A ±J spin glass on the ruby lattice, repeating every 24 sites

The infinite ruby lattice has sites (−1,−1), (2,−1), (1,1), (3,1), (−1,2), (1,3), repeated with periods (5,0) and (0,5), with metric R² = x² + xy + y². Spins σ = ±1 have H = −Σ J σσ′, with bonds on the pairs at R² = 3 and those at 4. The couplings have periods (10,0) and (0,10). A cell's sites are a (−1,−1), b (2,−1), c (4,−1), d (7,−1), e (1,1), f (3,1), g (6,1), h (8,1), i (−1,2), j (4,2), k (1,3), l (6,3), m (−1,4), n (2,4), o (4,4), p (7,4), q (1,6), r (3,6), s (6,6), t (8,6), u (−1,7), v (4,7), w (1,8), x (6,8). Two letters name a bond, which may cross into the next cell. Unless listed, J = 1.

Sample 1: J = −1 on bw, cx, dx, gl, hl, jo, kn, mp, ps, qw, rv, sv, sx.
Sample 2: J = −1 on aw, bv, cx, dx, hi, ip, tu, tx.
Sample 3: J = −1 on ad, ah, au, bc, be, cv, cx, dx, gj, gl, hi, kn, lp, no, nq, rv, tu, tx.
Sample 4: J = −1 on bc, cv, ei, hi, hl, rv, rw, tu.

Bound each sample's ground-state energy per cell, E₀, over all configurations of the infinite lattice.

Per cell, E = −S + 2W, where S is the sum of the strengths |J|, and W is that sum over the broken (positive) terms. A loop with a negative product of J is frustrated: it must break a bond. If such loops are weighted so that those through each term add to at most its strength, their total weight is at most W. Those tried here repeat no letter, and loops must close in the infinite lattice.

Sample 1 has S = 48. Its shortest candidates have 3 terms (imp, jno, qrw, stx), and the best weights give W ≥ 4. Breaking im, jn, qr, st in every cell would pay for these, but gives auqw no break. Allowing up to 4, 5, 6 terms (9, 21, 27 candidates) gives 5, 5, 7.
The certificate puts weight 1 on imp, jno, qrw, stx, ahiebw, kmtuqn, lorvsp. So E₀ ≥ −48 + 2·7 = −34.
Setting σ = +1 only on l, o, p, r, w, x breaks aw, ip, kn, no, qr, sv, tx, so W = 7 and E₀ = −34. The shortest loops proved 57% of W. A ground state can break terms with spare strength only at zero density, and here these are ad, au, bc, bv, cf, cv, cx, dg, du, dx, ef, ek, fj, fk, gh, gj, gl, hl.

Sample 2 has S = 48. Its shortest candidates have 3 terms (bcv, imp, stx), and the best weights give W ≥ 3. Breaking bc, im, st in every cell would pay for these, but gives auqw no break. Allowing up to 4, 5, 6, 7 terms (7, 16, 22, 31 candidates) gives 5, 11/2, 11/2, 6.
The certificate puts weight 1 on auqw, bvrw, cvsx, dutx, imtsp, eihlpmk. So E₀ ≥ −48 + 2·6 = −36.
Setting σ = +1 only on x breaks aw, bv, hi, ip, sx, tu, so W = 6 and E₀ = −36. The shortest loops proved 50% of W. Strength is spare on ad, ah, bc, be, cf, dg, ef, fj, fk, gh, gj, gl, jn, jo, kn, lo, no, nq, or, qr.

Sample 3 has S = 48. Its shortest candidates have 3 terms (ghl, jno, stx), and the best weights give W ≥ 3. Breaking gh, jn, st in every cell would pay for these, but gives auqw no break. Allowing up to 4, 5, 6 terms (7, 20, 30 candidates) gives 5, 11/2, 6.
The certificate puts weight 1 on ghl, jno, stx, auqw, bvrw, cfjgdx. So E₀ ≥ −48 + 2·6 = −36.
Setting σ = +1 only on b, j, n, p, s, t, u, v, x, and reversing all spins with each step of (10,0), breaks bw, fj, gl, jo, qu, tx, so W = 6 and E₀ = −36. The shortest loops proved 50% of W.

Sample 4 has S = 48. Its shortest candidates have 3 terms (ghl, qrw), and the best weights give W ≥ 2. Breaking gh, qr in every cell would pay for these, but gives bcfe no break. Allowing up to 4, 5, 6, 7 terms (6, 20, 32, 48 candidates) gives 6, 7, 7, 8.
The certificate puts weight 1 on bcfe, cvsx, dutx, eimk, adglh, norwq, auqrvbw, ghiploj. So E₀ ≥ −48 + 2·8 = −32.
Setting σ = +1 on the whole cell breaks bc, cv, ei, hi, hl, rv, rw, tu, so W = 8 and E₀ = −32. The shortest loops proved 25% of W. Strength is spare on fj, fk, jn, kn, mp, mt, ps, st.

All this took 0.4 s, with the cell's loops already listed.